The equation of state of the extended Hubbard model on a chain with hexagons and five sites per cell

Spin-½ electrons move on an infinite one-dimensional lattice with sites A, B, C, D and E in each cell. Each cell's bonds, with the far end's cell offset in brackets, are of two types:
  α: A–B, C–D(1)
  β: B–E, C–E, D–E, A–E(1)
Coordination numbers are 2 for A, B, C and D, and 4 for E.

  H = Σ_bonds [−t T_ij + V n_i n_j] + Σ_sites U d_i,

with T_ij = Σ_σ (c†_iσ c_jσ + h.c.), n_i = n_i↑ + n_i↓ and d_i = n_i↑ n_i↓. Here t = 1, V = 1 and U = 4. Let e(n) be the ground-state energy per site at n electrons per site. What do bounds on it prove about the chemical potential, the charge gap at n = 7/5 and phase separation?

Bounds are rounded outwards (lower ones down, upper ones up), and the lines' intercepts down; a tiny safety margin can shift even round values. Percentages come from the printed numbers.

Lower bounds come from Anderson's argument. In a symmetry-averaged state equivalent terms have equal means, so one cell of H − μ Σ n_i has the same mean as any cluster operator h with the same total coefficient for each type of term. That mean is at least the lowest level of h over all particle numbers. The equivalent sites are A ~ B ~ C ~ D. The coefficients are optimized on the sites A0 B0 C0 E0, and then on A0 B0 C0 E0 B1 C1 D1 E1, there with T_ij and S_i·S_j allowed on further pairs (S_i the spin at i), in 10 s a point. Sites are named by position, so B1 is site B of cell 1. Upper bounds are from matrix-product states of bond dimension up to 56. The gap between the two is given relative to the energy that the upper bound gains over uncorrelated sites, filled at random so as to minimize just the on-site terms.

At n = 7/5, with sites numbered from 1 as listed, the coefficients on four sites, at μ = 7.22, round to
  h = −2 T_12 − 2.48 T_24 − 1.52 T_34 − 0.28 d_1 + 12.34 d_2 + 3.94 d_3 + 4 d_4 + 2 n_1 n_2 + 2.96 n_2 n_4 + 1.04 n_3 n_4 − 3.91 n_1 − 20.04 n_2 − 4.93 n_3 − 7.22 n_4.
With 0, 1, 2, … electrons the lowest levels are about 0.00, −20.74, −31.04, −36.11, −38.38, −38.500, −38.497, −34.95, −28.20. The proved minimum gives e ≥ [−38.5001 + 7.22 × 7]/5 ≥ 2.407. A separate certificate, not shown, has less rounded coefficients, and its own minimum over all particle numbers gives 2.408.

The table's other lower bounds, including all those on 8 sites, come from separate certificates that are not shown. Unless stated otherwise, what follows uses the better lower bound in each row. Each certificate holds at every density, as a line of slope μ below e(n).
n | lower bound, 4 sites | lower bound, 8 sites | upper bound | uncorrelated sites | gap | the better bound's line
1/5 | −0.513 | −0.471 | −0.447 | 0.048 | 4.8% | −0.075 − 1.982n
2/5 | −0.815 | −0.663 | −0.619 | 0.192 | 5.4% | −0.583 − 0.202n
3/5 | −0.838 | −0.594 | −0.538 | 0.432 | 5.8% | −1.196 + 1.002n
4/5 | −0.553 | −0.305 | −0.265 | 0.768 | 3.9% | −1.751 + 1.807n
1 | 0.042 | 0.327 | 0.384 | 1.200 | 7.0% | −4.201 + 4.528n
6/5 | 1.095 | 1.405 | 1.447 | 2.528 | 3.9% | −5.684 + 5.907n
7/5 | 2.408 | 2.693 | 2.731 | 3.952 | 3.1% | −7.541 + 7.31n
8/5 | 4.086 | 4.201 | 4.212 | 5.472 | 0.87% | −10.87 + 9.419n
9/5 | 6.199 | 6.226 | 6.229 | 7.088 | 0.35% | −16.4 + 12.57n
Exactly, e(0) = 0 and e(2) = 8.8.

Since e is convex, its slopes on either side of n lie between those of any chords to a lower and a higher density. The best chords give:
  n = 1/5: μ ≥ (−0.471 − 0)/0.2 ≥ −2.36 and μ ≤ (−0.619 + 0.471)/0.2 ≤ −0.74
  n = 2/5: μ ≥ (−0.663 + 0.447)/0.2 ≥ −1.08 and μ ≤ (−0.538 + 0.663)/0.2 ≤ 0.63
  n = 3/5: μ ≥ (−0.594 + 0.619)/0.2 ≥ 0.12 and μ ≤ (−0.265 + 0.594)/0.2 ≤ 1.65
  n = 4/5: μ ≥ (−0.305 + 0.538)/0.2 ≥ 1.16 and μ ≤ (0.384 + 0.305)/0.2 ≤ 3.45
  n = 1: μ ≥ (0.327 + 0.265)/0.2 ≥ 2.96 and μ ≤ (1.447 − 0.327)/0.2 ≤ 5.60
  n = 6/5: μ ≥ (1.405 − 0.384)/0.2 ≥ 5.10 and μ ≤ (2.731 − 1.405)/0.2 ≤ 6.63
  n = 7/5: μ ≥ (2.693 − 1.447)/0.2 ≥ 6.23 and μ ≤ (4.212 − 2.693)/0.2 ≤ 7.60
  n = 8/5: μ ≥ (4.201 − 2.731)/0.2 ≥ 7.35 and μ ≤ (6.229 − 4.201)/0.2 ≤ 10.14
  n = 9/5: μ ≥ (6.226 − 4.212)/0.2 ≥ 10.07 and μ ≤ (8.8 − 6.226)/0.2 ≤ 12.87
The charge gap at n = 7/5, the jump of the slope, is at most 7.60 − 6.23 = 1.37. Chords cannot show that it is positive.

If two densities coexist, e is linear between them. That rules out these pairs, and any that enclose them:
  0 and 2/5: mixed with weights 1/2 and 1/2, they have energy at least −0.332, but e(1/5) ≤ −0.447;
  1/5 and 3/5: mixed with weights 1/2 and 1/2, they have energy at least −0.533, but e(2/5) ≤ −0.619;
  2/5 and 4/5: mixed with weights 1/2 and 1/2, they have energy at least −0.484, but e(3/5) ≤ −0.538;
  3/5 and 1: mixed with weights 1/2 and 1/2, they have energy at least −0.134, but e(4/5) ≤ −0.265;
  4/5 and 6/5: mixed with weights 1/2 and 1/2, they have energy at least 0.550, but e(1) ≤ 0.384;
  1 and 7/5: mixed with weights 1/2 and 1/2, they have energy at least 1.510, but e(6/5) ≤ 1.447;
  6/5 and 8/5: mixed with weights 1/2 and 1/2, they have energy at least 2.803, but e(7/5) ≤ 2.731;
  7/5 and 9/5: mixed with weights 1/2 and 1/2, they have energy at least 4.459, but e(8/5) ≤ 4.212;
  8/5 and 2: mixed with weights 1/2 and 1/2, they have energy at least 6.500, but e(9/5) ≤ 6.229.

At a given μ the density minimizes e − μn. A line a + sn and a trial value Φ of e − μn then require a + (s − μ)n ≤ Φ.
  At μ = 1 the state with n = 3/5 reaches −1.138, so n ≥ (−1.138 + 0.583)/(−0.202 − 1) ≥ 0.46 and n ≤ (−1.138 + 1.751)/(1.807 − 1) ≤ 0.76.
  At μ = 4 the state with n = 1 reaches −3.616, so n ≥ (−3.616 + 1.751)/(1.807 − 4) ≥ 0.85 and n ≤ (−3.616 + 5.684)/(5.907 − 4) ≤ 1.09.
  At μ = 6.5 the state with n = 7/5 reaches −6.369, so n ≥ (−6.369 + 5.684)/(5.907 − 6.5) ≥ 1.15 and n ≤ (−6.369 + 7.541)/(7.31 − 6.5) ≤ 1.45.
  At μ = 9.5 the state with n = 8/5 reaches −10.988, so n ≥ (−10.988 + 7.541)/(7.31 − 9.5) ≥ 1.57 and n ≤ (−10.988 + 16.400)/(12.57 − 9.5) ≤ 1.77.